Ground state of 10 particles with the logarithmic repulsion −ln r on a prolate spheroid

10 identical classical particles lie on the spheroid ρ² + (z/1.5)² = 1 (ρ is the distance from the z axis). Each of the 45 pairs adds v = −ln r, with r the straight-line distance. Enclose the lowest energy E₀ over all configurations.

Bounds, including the cost of any other n, are rounded outwards (lower ones down, upper ones up). Gaps come from the printed bounds.

The tangent in r² at r = 2.24 gives v ≥ −0.30648 − 0.09965r² (rounded outwards). All points lie in a ball of squared radius 2.25, so Σ_pairs r² ≤ 225, and E₀ ≥ −36.3. A regular 10-gon at ρ = 1 has the distances 0.618, 1.176, 1.618, 1.902, 2. Unrounded, they give v = 0.481, −0.162, −0.481, −0.643, −0.693, so E₀ ≤ −11.5.

The best of 600 numerical descents (point group D2h), with its particles grouped by place on the meridian, and with distances and energies from the unrounded positions:
particles | ρ | z | azimuths φ (°) | nearest r | Σv within
2 | 0.406 | 1.371 | 0 180 | 0.812 | 0.2077
2 | 0.841 | 0.812 | 90 270 | 1.088 | −0.5197
2 | 1 | 0 | 0 180 | 1.494 | −0.6931
2 | 0.841 | −0.812 | 90 270 | 1.088 | −0.5197
2 | 0.406 | −1.371 | 0 180 | 0.812 | 0.2077
Pairs between rows add −0.3377 (1 with 2), −2.1523 (1 with 3), −3.4584 (1 with 4), −4.1180 (1 with 5), −1.7227 (2 with 3), −2.6684 (2 with 4), −3.4584 (2 with 5), −1.7227 (3 with 4), −2.1523 (3 with 5), −0.3377 (4 with 5). The total, verified and rounded up, gives E₀ ≤ −23.4457.

Let K(x, x′) = Σ_m K_m(s, s′) cos m(φ − φ′), s being the place on the meridian. If each K_m is a positive semidefinite form in a few functions of s, then Σ_ij K, with i = j included, is a sum of squares. Subtracting it and sharing the one-body terms among the pairs gives E₀ ≥ 45 min [v − 2K(x, x′) + W(x) + W(x′)] with W = −K(x, x)/9. With functions adapted to the trial configuration above, a semidefinite program picks K at sampled positions, and the minimum is then bounded rigorously on small cells that cover all positions. Its dual, the relaxed optimum, is a pair distribution that no configuration need have. The table gives its (uncertified) particle count and mean z in zones cut midway between the rows above, omitting zones with under 0.01 and merging neighbours whose means nearly coincide. Gaps are relative to 10a|v′(a)| = 10.0, with a = 1.09 the median nearest distance.
functions for m = 0, 1, … | relaxed optimum | lower bound | gap | seconds
4 2 | 2.58 at 1.5, 2.41 at 0.46, 2.45 at −0.46, 2.56 at −1.5 | −25.67 | 22% | 3.6
5 3 1 | 2.21 at 1.38, 1.78 at 0.81, 2.02 at ≈0, 1.76 at −0.8, 2.23 at −1.38 | −23.984 | 5.4% | 3.8
7 5 3 2 | 1.85 at 1.37, 2.29 at 0.83, 1.67 at ≈0, 2.33 at −0.82, 1.86 at −1.37 | −23.5323 | 0.87% | 4.4
9 7 6 4 3 2 | 2.1 at 1.34, 1.97 at 0.79, 1.87 at ≈0, 1.95 at −0.78, 2.11 at −1.34 | −23.4559 | 0.10% | 5.1
12 10 9 8 6 5 4 2 1 | 2 at 1.37, 2.01 at 0.81, 1.99 at ≈0, 2 at −0.81, 2 at −1.37 | −23.4492 | 0.035% | 6.0

Most of the best kernel's gap of 0.0035 is lost in passing from sampled positions to whole cells.

The number n of particles with |z| < 1.5 cos(13π/32) ≈ 0.435 is 2 in the trial and 1.99 in the best kernel's relaxed optimum. Once n is fixed, pairs with two, one or no particles there can have separate minima. For n = 2 a new kernel gives 1 × (−0.5210354) + 16 × (−0.5210248) + 28 × (−0.5211088) ≥ −23.4485. One more kernel is made for n = 0 to 1 together and one for n = 3 to 10 together (21 s in all), and each n takes the best bound from any kernel, the earlier ones included:
n | E, at least
0 | −23.4397
1 | −23.4447
2 | −23.4485
3 | −23.4452
4 | −23.4409
5 to 10 | −23.4371
Every ground state thus has n = 2, and any other n costs at least 0.0005 more. In all, −23.4485 ≤ E₀ ≤ −23.4457, a gap of 0.028% against the tangent's 129%.